Lowest level of a polyomino of 14 squares with repulsive, free and hard walls

· A · · ·
B C D E F
G H I J K
L M N · ·

In the union of these 14 unit squares, a particle has the energy ∫|∇ψ|² + ∮αψ², so that ∂ψ/∂n + αψ = 0 on the boundary. Here α = ∞ (hard, ψ = 0) along the top of B; α = 0 (free, or Neumann) along the top of A and the top of DEF; and α = 1 on every other wall. Bound the lowest eigenvalue λ, in the continuum. Also bound s = ∫ψ² over the walls with α = 1, for the normalized ground state.

Bounds are rounded outwards (lower ones down, upper ones up). Gaps and the bounds on s come from the printed numbers.

Along a straight run of squares, the energy per unit probability is at least the lowest level of an interval with the same length and end coefficients.

direction | runs | length | α at the ends | level ≥
along x | A | 1 | 1, 1 | 1.707
along x | BCDEF, GHIJK | 5 | 1, 1 | 0.208
along x | LMN | 3 | 1, 1 | 0.434
along y | ACHM | 4 | 0, 1 | 0.099
along y | BGL | 3 | 1, ∞ | 0.670
along y | DIN | 3 | 0, 1 | 0.157
along y | EJ, FK | 2 | 0, 1 | 0.289

No square's two runs are cheaper than C's, so slicing gives λ ≥ 0.307.

From above, try a piecewise bilinear ψ with these corner values:

 ·  4  1  ·  ·  ·
 0  0 10 20 19 11
 4  9 14 18 16  9
 5 10 12 11  9  5
 3  6  7  4  ·  ·

Summed over A to N, ∫|∇ψ|² = (280 + 316 + 616 + 336 + 52 + 376 + 156 + 84 + 160 + 318 + 372 + 154 + 136 + 244)/6 = 600 and ∫ψ² = (604 + 532 + 2752 + 8808 + 12016 + 6994 + 1842 + 4596 + 6880 + 6720 + 3606 + 1372 + 2824 + 2722)/36 = 5189/3. The integral of ψ² is 1621/3 where α = 1. So λ ≤ 3421/5189 ≤ 0.6593.

Hersch's method gives each shared edge its own number p, and adds p∫ψ² over that edge to the energy on one side and −p∫ψ² on the other, which changes nothing in total. Each square then separates into intervals with these Robin coefficients at their ends (α at walls), and λ is at least the lowest square's level. The table gives each interval's two coefficients and its ground state, with rounded constants and coordinates measured within the square, and adds up the exact levels, each rounded down.

square | x ends: ground state | y ends: ground state | level ≥
A | (1, 1): cos(1.31x − 0.65) | (−0.84, 0): cosh(1.07(1−y)) | 1.707 − 1.137 = 0.570
B | (1, −1.05): cosh(1.06x + 1.8) | (−0.36, ∞): sin(1.30(1−y)) | −1.118 + 1.692 = 0.574
C | (1.05, −0.52): sinh(0.117x + 0.11) | (−0.05, 0.84): cos(0.766y + 0.065) | −0.014 + 0.587 = 0.573
D | (0.52, −0.02): cos(0.646x − 0.68) | (0.16, 0): cos(0.390(1−y)) | 0.417 + 0.151 = 0.568
E | (0.02, 0.32): cos(0.557x − 0.036) | (0.28, 0): cos(0.506(1−y)) | 0.310 + 0.255 = 0.565
F | (−0.32, 1): sin(0.541(1−x) + 0.50) | (0.31, 0): cos(0.530(1−y)) | 0.292 + 0.280 = 0.572
G | (1, −0.51): sinh(0.131x + 0.13) | (0.26, 0.36): cos(0.766y − 0.33) | −0.018 + 0.587 = 0.569
H | (0.51, −0.18): cos(0.463x − 0.83) | (0.33, 0.05): cos(0.592y − 0.51) | 0.214 + 0.350 = 0.564
I | (0.18, 0.08): cos(0.502x − 0.34) | (0.62, −0.16): cos(0.559y − 0.84) | 0.252 + 0.311 = 0.563
J | (−0.08, 0.34): cos(0.463x + 0.17) | (1, −0.28): sin(0.594y + 0.54) | 0.213 + 0.353 = 0.566
K | (−0.34, 1): sin(0.511(1−x) + 0.47) | (1, −0.31): sin(0.555y + 0.51) | 0.261 + 0.307 = 0.568
L | (1, −0.39): sin(0.427x + 0.40) | (1, −0.26): sin(0.619y + 0.55) | 0.182 + 0.383 = 0.565
M | (0.39, −0.04): cos(0.547x − 0.62) | (1, −0.33): sin(0.526y + 0.48) | 0.298 + 0.276 = 0.574
N | (0.04, 1): cos(0.889x − 0.045) | (1, −0.62): sinh(0.462y + 0.50) | 0.790 − 0.214 = 0.576

Hence λ ≥ 0.563, set by I. Subdividing tightens this. Each row below uses the optimal p on its grid for the lower bound, and Rayleigh–Ritz with piecewise biquadratic functions for the upper one. Graded parts grow as 1:3:5:… from both ends.

parts per side | numbers p | functions | lower | upper | gap/upper | time
1 | 19 | 72 | 0.568 | 0.613 | 7.3% | 10 ms
2 equal | 94 | 256 | 0.581 | 0.606 | 4.1% | 20 ms
4 graded | 412 | 960 | 0.590 | 0.601 | 1.8% | 50 ms
8 graded | 1720 | 3712 | 0.5954 | 0.5995 | 0.68% | 0.2 s
16 graded | 7024 | 14592 | 0.5972 | 0.5989 | 0.28% | 1.0 s

If α = 1 is changed to β, the old ground state shows that the new level is at most 0.5989 + (β − 1)s.

β | lower | upper | hence
0.5 | 0.4194 | 0.4219 | s ≤ 0.359
0.9 | 0.5686 | 0.5710 | s ≤ 0.303
1.1 | 0.6221 | 0.6245 | s ≥ 0.232
1.5 | 0.7033 | 0.7056 | s ≥ 0.208

The best biquadratic trial state has s = 0.267, with 28.6% along the bottom of JK, 27.4% along the right of FK, 16.6% along the bottom of LMN, 9.4% along the right of N and 18.0% along the other three.